Local energies for the spin-1/2 XXZ model on a graph of six sites and ten bonds

The bonds ⟨ij⟩ are 1–2, 1–3, 1–4, 2–4, 2–5, 2–6, 3–4, 3–5, 3–6, 4–6. H = Σ J [Δ SᵢᶻSⱼᶻ − SᵢˣSⱼˣ − SᵢʸSⱼʸ], in the sector whose total Sᶻ is N below its maximum. Enclose the lowest eigenvalue E₀ for
  (a) N = 3; J = 8 on 2–4, 3–4 and 4 elsewhere; Δ = 4
  (b) N = 3; J = 16 on 2–5, 3–5, 4 on 1–2, 1–3, 2–6, 3–6 and 8 elsewhere; Δ = 1
  (c) N = 3; J = 4; Δ = 1

Bounds are rounded outwards (lower ones down, upper ones up). Percentages come from the rounded numbers as printed.

(a) No off-diagonal element is positive, so by Perron–Frobenius some ground state is nonnegative and has every symmetry. Up to the site permutations (1 6) and (2 3), and flipping all spins, the amplitudes (with their weights) are ψ₁ on ↓↓↓↑↑↑ (4), ψ₂ on ↓↓↑↓↑↑ (8), ψ₃ on ↓↓↑↑↑↓ (4), ψ₄ on ↓↑↑↓↑↓ (2), ψ₅ on ↓↑↑↑↓↓ (2). The weight w counts the configurations that share an amplitude. H is symmetric for the squared norm Σ wψ², and ⟨H⟩ = Σ wψ(Hψ)/Σ wψ². On the amplitudes, H acts as
  (Hψ)₁ = −24ψ₁ − 12ψ₂ − 4ψ₃ − 2ψ₅
  (Hψ)₂ = −6ψ₁ − 2ψ₃ − 2ψ₄ − 2ψ₅
  (Hψ)₃ = −4ψ₁ − 4ψ₂ − 8ψ₃ − 4ψ₄ − 2ψ₅
  (Hψ)₄ = −8ψ₂ − 8ψ₃ − 16ψ₄
  (Hψ)₅ = −4ψ₁ − 8ψ₂ − 4ψ₃ − 16ψ₅
The row sums are −42, −12, −22, −32, −32, so E₀ ≥ −42 (Gershgorin).

For any positive ψ, the lowest level is a weighted average of the entry-by-entry ratios Hψ/ψ, as the overlap of ψ with that nonnegative ground state shows. So the least ratio is a lower bound (Barta), while ⟨H⟩ is an upper bound. ψ = (6, 2, 3, 3, 4) gives Hψ = (−188, −56, −76, −88, −116), with ratios of about −31.33, −28, −25.33, −29.33, −29. The least gives E₀ ≥ −94/3 ≥ −31.3334, and ⟨H⟩ = (−4512 − 896 − 912 − 528 − 928)/(144 + 32 + 36 + 18 + 32) = −3888/131 ≤ −29.6793.

ψ = (17, 5, 7, 7, 10) gives Hψ = (−516, −150, −192, −208, −296), with ratios of about −30.35, −30, −27.43, −29.71, −29.6. The least gives E₀ ≥ −516/17 ≥ −30.3530, and ⟨H⟩ = (−35088 − 6000 − 5376 − 2912 − 5920)/(1156 + 200 + 196 + 98 + 200) ≤ −29.8897.

ψ = (45, 13, 16, 17, 25) gives Hψ = (−1350, −386, −478, −504, −748), with ratios of about −30, −29.69, −29.875, −29.65, −29.92. The least gives E₀ ≥ −30, and ⟨H⟩ = (−243000 − 40144 − 30592 − 17136 − 37400)/(8100 + 1352 + 1024 + 578 + 1250) ≤ −29.9310.

Hence −30 ≤ E₀ ≤ −29.9310, a gap of 1.2% of the trial energy's depth below the best unsymmetrized configuration (at −24). Numerically (uncertified) E₀ ≈ −29.9319, so the lower bound has 99% of the slack.

(b) Now
  (Hψ)₁ = −12ψ₁ − 24ψ₂ − 4ψ₃ − 4ψ₅
  (Hψ)₂ = −12ψ₁ − 4ψ₃ − 2ψ₄ − 2ψ₅
  (Hψ)₃ = −4ψ₁ − 8ψ₂ − 4ψ₃ − 4ψ₄ − 8ψ₅
  (Hψ)₄ = −8ψ₂ − 8ψ₃ + 4ψ₄
  (Hψ)₅ = −8ψ₁ − 8ψ₂ − 16ψ₃ − 12ψ₅
The row sums are −44, −20, −28, −12, −44, so E₀ ≥ −44.

ψ = (5, 3, 4, 2, 6) gives Hψ = (−172, −92, −116, −48, −200), with ratios of about −34.4, −30.67, −29, −24, −33.33. The least gives E₀ ≥ −172/5 = −34.4, and ⟨H⟩ = (−3440 − 2208 − 1856 − 192 − 2400)/(100 + 72 + 64 + 8 + 72) = −2524/79 ≤ −31.9493.

ψ = (11, 6, 7, 3, 12) gives Hψ = (−352, −190, −228, −92, −392), with ratios of about −32, −31.67, −32.57, −30.67, −32.67. The least gives E₀ ≥ −98/3 ≥ −32.6667, and ⟨H⟩ = (−15488 − 9120 − 6384 − 552 − 9408)/(484 + 288 + 196 + 18 + 288) ≤ −32.1444.

ψ = (59, 32, 39, 16, 67) gives Hψ = (−1900, −1030, −1248, −504, −2156), with ratios of about −32.20, −32.19, −32, −31.5, −32.18. The least gives E₀ ≥ −1900/59 ≥ −32.2034, and ⟨H⟩ = (−448400 − 263680 − 194688 − 16128 − 288904)/(13924 + 8192 + 6084 + 512 + 8978) ≤ −32.1517.

Hence −32.2034 ≤ E₀ ≤ −32.1517, a gap of 0.26% of the trial energy's depth below the best unsymmetrized configuration (at −12). Numerically E₀ ≈ −32.1521, so the lower bound has over 99% of the slack.

(c) Now
  (Hψ)₁ = −4ψ₁ − 8ψ₂ − 4ψ₃ − 2ψ₅
  (Hψ)₂ = −4ψ₁ − 2ψ₃ − 2ψ₄ − 2ψ₅
  (Hψ)₃ = −4ψ₁ − 4ψ₂ − 2ψ₃ − 2ψ₄ − 2ψ₅
  (Hψ)₄ = −8ψ₂ − 4ψ₃ − 2ψ₄
  (Hψ)₅ = −4ψ₁ − 8ψ₂ − 4ψ₃ − 6ψ₅
The row sums are −18, −10, −14, −14, −22, so E₀ ≥ −22.

ψ = (3, 2, 3, 2, 4) gives Hψ = (−48, −30, −38, −32, −64), with ratios of about −16, −15, −12.67, −16, −16. The least gives E₀ ≥ −16, and ⟨H⟩ = (−576 − 480 − 456 − 128 − 512)/(36 + 32 + 36 + 8 + 32) = −269/18 ≤ −14.9444.

ψ = (11, 7, 9, 7, 15) gives Hψ = (−166, −106, −134, −106, −226), with ratios of about −15.09, −15.14, −14.89, −15.14, −15.07. The least gives E₀ ≥ −106/7 ≥ −15.1429, and ⟨H⟩ = (−7304 − 5936 − 4824 − 1484 − 6780)/(484 + 392 + 324 + 98 + 450) = −6582/437 ≤ −15.0617.

ψ = (47, 30, 38, 30, 64) gives Hψ = (−708, −452, −572, −452, −964), with ratios of about −15.06, −15.07, −15.05, −15.07, −15.06. The least gives E₀ ≥ −226/15 ≥ −15.0667, and ⟨H⟩ = (−133104 − 108480 − 86944 − 27120 − 123392)/(8836 + 7200 + 5776 + 1800 + 8192) ≤ −15.0622.

Hence −15.0667 ≤ E₀ ≤ −15.0622, a gap of 0.050% of the trial energy's depth below the best unsymmetrized configuration (at −6). Numerically E₀ ≈ −15.06226, so the lower bound has 99% of the slack.